Beyond T2 with three-electron density matrices: HSiNH⁻ with Si–N at 3.3 Å, (8e, 7o)

The model geometry is planar Cs, with these bond lengths in Å: Si–N 1.67; N–H1 1.03; Si–H2 1.63. Angles: H1–N–Si 113°, H2–Si–N 106°. Dihedral: H1–N–Si–H2 0°. From there Si–N is set to 3.3 Å, the pieces moving rigidly. H is the Coulomb Hamiltonian of 8 electrons in the 7 natural orbitals of a ¹A′ CASSCF/cc-pVDZ solution, with 8 inner orbitals (7 a′, 1 a″) kept full. This finite model is defined by its integrals in double precision, and its lower bounds say nothing about the continuum.

Orbitals (Cs labels; main atomic weights):
1 (a′): on N; N 2s 85%, N 2p 12%
2 (a′): σ(N–H1); N 2p 56%, H1 1s 40%
3 (a′): σ(Si–N); N 2p 61%, Si 3p 38%
4 (a″): π(Si–N); N 2p 52%, Si 3p 47%
5 (a″): π*(Si–N); Si 3p 51%, N 2p 48%
6 (a′): σ*(Si–N); Si 3p 58%, N 2p 38%
7 (a′): σ*(N–H1); H1 1s 56%, N 2p 32%

The determinant Φ with occupations |2222000⟩ lies at −344.1524 hartree. E is H's lowest singlet eigenvalue, in millihartree (mEh) from there, and −E will be called the correlation energy. How much of the gap that the two-electron conditions leave do the four three-electron conditions close, and which of them matter?

Energy bounds are rounded outwards (lower ones down, upper ones up). The gaps and percentages that follow come from the printed numbers, except the last sentence's shares, which are rounded to add up to 100%.

⟨H⟩ is linear in the one- and two-electron density matrices (the moments), so its minimum under conditions that every state obeys is a lower bound, here certified in interval arithmetic. The minimizing moments are called the optimum. With annihilators a, occupations n = a†a and their total N, ⟨B†B⟩ ≥ 0 for any linear combination B of monomials aa (D), a†a† (Q) or a†a (G). For aaa (T1) or a†aa (T2), the three-electron terms cancel in ⟨B†B + BB†⟩ ≥ 0. The moments are spin-invariant, and obey the sum rules ⟨X(N − 8)⟩ = ⟨XS_z⟩ = 0 for X = 1 or a†a.

Full CI (260 ¹A′ functions) gives a state Ψ with the leading weights |2222000⟩ 0.423, |2220200⟩ 0.265, |2211110⟩ 0.135, |2202020⟩ 0.088, |2200220⟩ 0.071, |2022002⟩ 0.0045. With such a weight, Φ may lie well above the Hartree–Fock determinant, which would make relative gaps look smaller. Ψ proves E ≤ −277.9780 and is numerically exact, so a lower bound's gap to that is its own slack. With two-electron moments alone:
conditions | E ≥ | gap | gap over −E | seconds
DQG | −292.33 | 14.352 | 5.2% | 0.2
DQG+T1 | −285.26 | 7.282 | 2.6% | 0.3
DQG+T1+T2 | −281.67 | 3.692 | 1.3% | 1.9

T1 and T2 each ask only that a sum of two squares be positive. With three-electron moments as further unknowns, each square can be held positive alone: ⟨B†B⟩ ≥ 0 for B of type aaa (D3) and a†a†a† (Q3), which add up to T1, and a†aa (E3) and a†a†a (F3), which add up to T2. The sum rules, now also with X = a†a†aa, tie the 56 electron triples to the 28 pairs. The unknowns grow from 365 to 3,903, and the new conditions are matrices of these sizes, by spatial symmetry.
operators | a′ | a″
D3, Q3, spin 1/2 | 60 | 52
D3, Q3, spin 3/2 | 15 | 20
E3, F3, spin 1/2 | 185 | 158
E3, F3, spin 3/2 | 75 | 72

Each line below adds some of them to DQG+T1+T2. An eigenvalue is the least value of a condition's mean square over B with coefficients of norm 1, and the last column has those below −10⁻⁵ of the conditions left out, at the optimum found. That optimum is uncertified. Its three-electron moments do not enter ⟨H⟩ and need not be unique, so one violated inequality can sometimes be mended at no cost, even where the whole condition cannot.
added | E ≥ | gap over −E | share of the DQG+T1+T2 gap closed | seconds | eigenvalues
D3 and Q3 | −281.19 | 1.2% | 13% | 33 | E3 −0.032, F3 −0.033
E3 | −278.226 | 0.089% | 93% | 42 | D3 −0.00011, Q3 −0.0031, F3 −0.0032
F3 | −278.0962 | 0.043% | 97% | 46 | D3 −0.00088, Q3 −0.00005, E3 −0.00096
E3 and F3 | −278.0274 | 0.018% | 99% | 51 | D3 −0.00003, Q3 −0.00002
all four | −278.0248 | 0.017% | 99% | 53 | –

With D3 and Q3, the optimum violates F3, for example on orbitals 3 [σ(Si–N)], 4 [π(Si–N)], 5 [π*(Si–N)] and 6 [σ*(Si–N)]. Take B₁ = a†₃↑a†₆↑a₄↓ and B₂ = a†₃↑a†₆↑a₅↓.
rounded mean of | Ψ | optimum
B₁†B₁ = (1−n₃↑)n₄↓(1−n₆↑) = n₄↓ − n₃↑n₄↓ − n₄↓n₆↑ + n₃↑n₄↓n₆↑ | 0.0005 | 0.0008
B₂†B₂ = (1−n₃↑)n₅↓(1−n₆↑) | 0.0004 | 0.0002
B₁†B₂ = (1−n₃↑)(1−n₆↑)a†₄↓a₅↓ | 0.0000 | 0.0029
In the last column the cross term's size exceeds the Cauchy–Schwarz limit √(0.0008×0.0002) = 0.0004. For B = B₁ − B₂, ⟨B†B⟩ = 0.0008 + 0.0002 − 2×0.0029 = −0.0048, against 0.0009 in Ψ. T2 lets this pass, because the optimum's ⟨BB†⟩ is about 0.0066, which makes up for it. Imposing this 2×2 block alone gives E ≥ −281.16, closing 0.9% of the gap of that rung.

With E3, the optimum violates F3, for example on orbitals 2 [σ(N–H1)], 3 [σ(Si–N)], 4 [π(Si–N)], 5 [π*(Si–N)] and 6 [σ*(Si–N)]. Take B₁ = a†₆↑a†₆↓a₄↓, B₂ = a†₃↑a†₃↓a₄↓ and B₃ = a†₂↑a†₂↓a₅↓.
rounded mean of | Ψ | optimum
B₁†B₁ = n₄↓(1−n₆↑)(1−n₆↓) = n₄↓ − n₄↓n₆↑ − n₄↓n₆↓ + n₄↓n₆↑n₆↓ | 0.4291 | 0.4318
B₂†B₂ = (1−n₃↑)(1−n₃↓)n₄↓ | 0.0897 | 0.0895
B₃†B₃ = (1−n₂↑)(1−n₂↓)n₅↓ | 0.0046 | 0.0047
B₁†B₂ = n₄↓a†₃↑a†₃↓a₆↓a₆↑ | −0.1960 | −0.1965
B₁†B₃ = a†₄↓a₆↓a₆↑a†₂↑a†₂↓a₅↓ = a†₂↑a†₂↓a†₄↓a₆↓a₆↑a₅↓ | 0.0002 | 0.0017
B₂†B₃ = a†₄↓a₃↓a₃↑a†₂↑a†₂↓a₅↓ = a†₂↑a†₂↓a†₄↓a₅↓a₃↓a₃↑ | −0.0001 | −0.0033
For B = 3B₁ + 7B₂ + 3B₃, the last column gives ⟨B†B⟩ = 9×0.4318 + 49×0.0895 + 9×0.0047 − 42×0.1965 + 18×0.0017 − 42×0.0033 = −0.0470, against 0.0660 in Ψ. T2 lets this pass, because the optimum's ⟨BB†⟩ is about 13, which makes up for it. Imposing this 3×3 block alone gains next to nothing.

With F3, the optimum violates E3, for example on orbitals 2 [σ(N–H1)], 3 [σ(Si–N)], 4 [π(Si–N)], 5 [π*(Si–N)], 6 [σ*(Si–N)] and 7 [σ*(N–H1)]. Take B₁ = a†₅↓a₃↓a₃↑, B₂ = a†₄↓a₂↓a₂↑, B₃ = a†₅↓a₆↓a₆↑ and B₄ = a†₄↓a₇↓a₇↑.
rounded mean of | Ψ | optimum
B₁†B₁ = n₃↑n₃↓(1−n₅↓) = n₃↑n₃↓ − n₃↑n₃↓n₅↓ | 0.42920 | 0.43065
B₂†B₂ = n₂↑n₂↓(1−n₄↓) | 0.40411 | 0.40250
B₃†B₃ = (1−n₅↓)n₆↑n₆↓ | 0.08983 | 0.08978
B₄†B₄ = (1−n₄↓)n₇↑n₇↓ | 0.00483 | 0.00490
B₁†B₂ = a†₃↑a†₃↓a₅↓a†₄↓a₂↓a₂↑ = −a†₃↑a†₃↓a†₄↓a₅↓a₂↓a₂↑ | −0.00011 | −0.00015
B₁†B₃ = (1−n₅↓)a†₃↑a†₃↓a₆↓a₆↑ | −0.19600 | −0.19635
B₁†B₄ = a†₃↑a†₃↓a₅↓a†₄↓a₇↓a₇↑ = −a†₃↑a†₃↓a†₄↓a₇↓a₇↑a₅↓ | 0.00024 | 0.00044
B₂†B₃ = a†₂↑a†₂↓a₄↓a†₅↓a₆↓a₆↑ = −a†₂↑a†₂↓a†₅↓a₆↓a₆↑a₄↓ | 0.00020 | 0.00033
B₂†B₄ = (1−n₄↓)a†₂↑a†₂↓a₇↓a₇↑ | −0.04292 | −0.04284
B₃†B₄ = a†₆↑a†₆↓a₅↓a†₄↓a₇↓a₇↑ = −a†₄↓a†₆↑a†₆↓a₇↓a₇↑a₅↓ | −0.00015 | −0.00100
For B = 4B₁ + B₂ + 9B₃ + 9B₄, the last column gives ⟨B†B⟩ = 16×0.43065 + 0.40250 + 81×0.08978 + 81×0.00490 − 8×0.00015 − 72×0.19635 + 72×0.00044 + 18×0.00033 − 18×0.04284 − 162×0.00100 = −0.07192, against 0.04991 in Ψ. T2 lets this pass, because the optimum's ⟨BB†⟩ is about 59, which makes up for it. Imposing this 4×4 block alone gains next to nothing.

The optima can be compared with Ψ. In this selection, n with no arrow counts both spins, and S is an orbital's spin.
rounded mean of | Ψ | all four | DQG+T1+T2 | DQG
n₁ | 1.997 | 1.997 | 1.996 | 1.991
n₂ | 1.973 | 1.973 | 1.973 | 1.968
n₃ | 1.536 | 1.536 | 1.515 | 1.557
n₄ | 1.178 | 1.180 | 1.253 | 1.230
n₅ | 0.822 | 0.820 | 0.748 | 0.780
n₆ | 0.464 | 0.464 | 0.484 | 0.442
n₇ | 0.030 | 0.030 | 0.030 | 0.032
a†₅↑a†₅↓a₄↓a₄↑ | −0.420 | −0.420 | −0.396 | −0.440
a†₆↑a†₆↓a₃↓a₃↑ | −0.335 | −0.335 | −0.326 | −0.366
a†₇↑a†₇↓a₂↓a₂↑ | −0.104 | −0.104 | −0.104 | −0.113
S₃·S₄ | −0.081 | −0.081 | −0.083 | −0.046
S₃·S₅ | −0.054 | −0.053 | −0.031 | −0.012

So −278.0248 ≤ E ≤ −277.9780. The three-electron conditions divide the gap by about 3.692/0.0468 = 79, for 28 times the run time. What is left is the sum of the certificate's squares in Ψ. In the one found, before rounding, F3 holds 54%, E3 holds 39%, D3 holds 4% and Q3 holds 3%.